The vorticity at which a superconducting ring nucleates in a non-uniform field

The linearized Ginzburg–Landau operator H = (−i∇ − A)² acts on the continuum ring 1/2 < r < 1, with ∂ψ/∂r = 0 at r = 1/2 and ∂ψ/∂r = 0 at r = 1. The field is B = 6 − 16r², in the hole too, plus a line of 0.25 flux quanta at the centre, so A_φ = 0.25/r + 3r − 4r³. Which angular factor e^(imφ) has the lowest level E, and what is E?

Bounds are rounded outwards (lower ones down, upper ones up). Gaps come from the printed numbers.

The enclosed flux is Φ = 0.25 + 3r² − 4r⁴ quanta, and sector m has the potential (m − Φ)²/r². Since −0.75 ≤ Φ ≤ 0.8125, any m < −1 or m > 1 has a higher potential everywhere than the nearer of those two, and can't be lowest. Put r = 1/2 + ½x and call the radial function f(x). For f > 0 obeying the boundary conditions, a sector's lowest level lies within the range of Hf/f (Barta). When its numerator and denominator are expanded in x^j(1 − x)^(n − j), with n the larger degree, Hf/f is a weighted mean of the ratios of their coefficients. Numerical solutions suggest separating the sectors at 0.76.

m = 1: Hf = [−(16 + 32x + 16x²)f″ − (16 + 16x)f′ + (1 − 4x + 10x² − 4x³ − 5x⁴ + 20x⁵ + 22x⁶ + 8x⁷ + x⁸)f]/(4 + 8x + 4x²), with f′(1) = 0 and f′(0) = 0.
  f = 67 − 4x² − 3x³ + 7x⁴ − 7x⁵ + 4x⁶, f′ = −8x − 9x² + 28x³ − 35x⁴ + 24x⁵,
  Hf/f = (195 + 404x + 298x² − 719x³ + 972x⁴ − 133x⁵ − 696x⁶ + 357x⁷ − 48x⁸ + 61x⁹ − 34x¹⁰ − 21x¹¹ + 39x¹² + 25x¹³ + 4x¹⁴)/(268 + 536x + 252x² − 44x³ − 12x⁴ + 16x⁵ − 12x⁶ + 4x⁷ + 16x⁸).
The ratios are 195/268 ≈ 0.73, 3134/4288 ≈ 0.73, 23295/31608 ≈ 0.74, 105349/142340 ≈ 0.74, 323470/437700 ≈ 0.74, 714852/972692 ≈ 0.73, 1176255/1611708 ≈ 0.73, 1467891/2023660 ≈ 0.73, 1397934/1935632 ≈ 0.72, 1010656/1404124 ≈ 0.72, 544983/760764 ≈ 0.72, 211929/298720 ≈ 0.71, 56003/80432 ≈ 0.70, 9024/13312 ≈ 0.68, 704/1024 ≈ 0.69, all below 0.76.

m = −1: Hf = [−(16 + 32x + 16x²)f″ − (16 + 16x)f′ + (49 + 28x − 38x² − 68x³ − 21x⁴ + 20x⁵ + 22x⁶ + 8x⁷ + x⁸)f]/(4 + 8x + 4x²).
  f = 3 + 3x² − 2x³, f′ = 6x − 6x²,
  Hf/f = (51 − 12x + 321x² + 70x³ − 233x⁴ − 68x⁵ + 139x⁶ + 126x⁷ + 29x⁸ − 20x⁹ − 13x¹⁰ − 2x¹¹)/(12 + 24x + 24x² + 16x³ − 4x⁴ − 8x⁵).
The ratios are 51/12 ≈ 4.25, 549/156 ≈ 3.52, 3006/924 ≈ 3.25, 10834/3292 ≈ 3.29, 27273/7828 ≈ 3.48, 48267/13012 ≈ 3.71, 59742/15380 ≈ 3.88, 51302/12884 ≈ 3.98, 30267/7472 ≈ 4.05, 12081/2848 ≈ 4.24, 3084/640 ≈ 4.82, 388/64 ≈ 6.06, all above 0.76.

m = 0: Hf = [−(16 + 32x + 16x²)f″ − (16 + 16x)f′ + (9 + 12x − 14x² − 36x³ − 13x⁴ + 20x⁵ + 22x⁶ + 8x⁷ + x⁸)f]/(4 + 8x + 4x²).
  f = 97 + 18x² − 13x³ + 3x⁴ − 9x⁵ + 6x⁶, f′ = 36x − 39x² + 12x³ − 45x⁴ + 36x⁵,
  Hf/f = (297 + 684x + 196x² + 15x³ + 1190x⁴ − 1307x⁵ − 1184x⁶ + 1395x⁷ + 434x⁸ − 181x⁹ − 278x¹⁰ − 67x¹¹ + 63x¹² + 39x¹³ + 6x¹⁴)/(388 + 776x + 460x² + 92x³ − 20x⁴ − 64x⁵ − 36x⁶ + 12x⁷ + 24x⁸).
The ratios are 297/388 ≈ 0.765, 4842/6208 ≈ 0.780, 36115/45856 ≈ 0.788, 163827/207372 ≈ 0.790, 507212/641676 ≈ 0.790, 1138192/1437612 ≈ 0.792, 1912297/2405244 ≈ 0.795, 2440901/3052932 ≈ 0.800, 2370828/2953848 ≈ 0.803, 1737676/2167588 ≈ 0.802, 944817/1187284 ≈ 0.796, 370551/470656 ≈ 0.787, 99675/127656 ≈ 0.781, 16548/21216 ≈ 0.780, 1302/1632 ≈ 0.798, all above 0.76.

So the ground state has m = 1. Polynomials fitted to flatten Hf/f about the numerical energies, checked exactly, for it and for m = 0, which lies about 0.0741 higher:
degree | E ≥ | E ≤ | m = 0 level ≥ | ≤ | E's gap/splitting | seconds
3 | 0.2 | 1.9 | 0.4 | 1.7 | 23 | 0.01
4 | 0.49 | 0.98 | 0.54 | 1.09 | 6.6 | 0.02
6 | 0.7139 | 0.7193 | 0.7879 | 0.7933 | 0.073 | 0.03
8 | 0.71632 | 0.71666 | 0.79046 | 0.79069 | 0.0046 | 0.03
11 | 0.7164847 | 0.7164897 | 0.7905713 | 0.7905747 | 6.7e-5 | 0.05
15 | 0.7164871889 | 0.7164871939 | 0.7905730247 | 0.7905730263 | 6.7e-8 | 0.08

The candidate sectors' lowest levels are about 4.284 (m = −1), 0.7906 (m = 0) and 0.7165 (m = 1).

The lowest sector as B is scaled, with the flux line fixed:
factor | m | lower | upper
0.3 | 0 | 0.2289 | 0.2290
0.55 | 0 | 0.3823 | 0.3824
0.85 | 0 | 0.6358 | 0.6359
1 | 1 | 0.7164 | 0.7165
1.1 | 1 | 0.7305 | 0.7306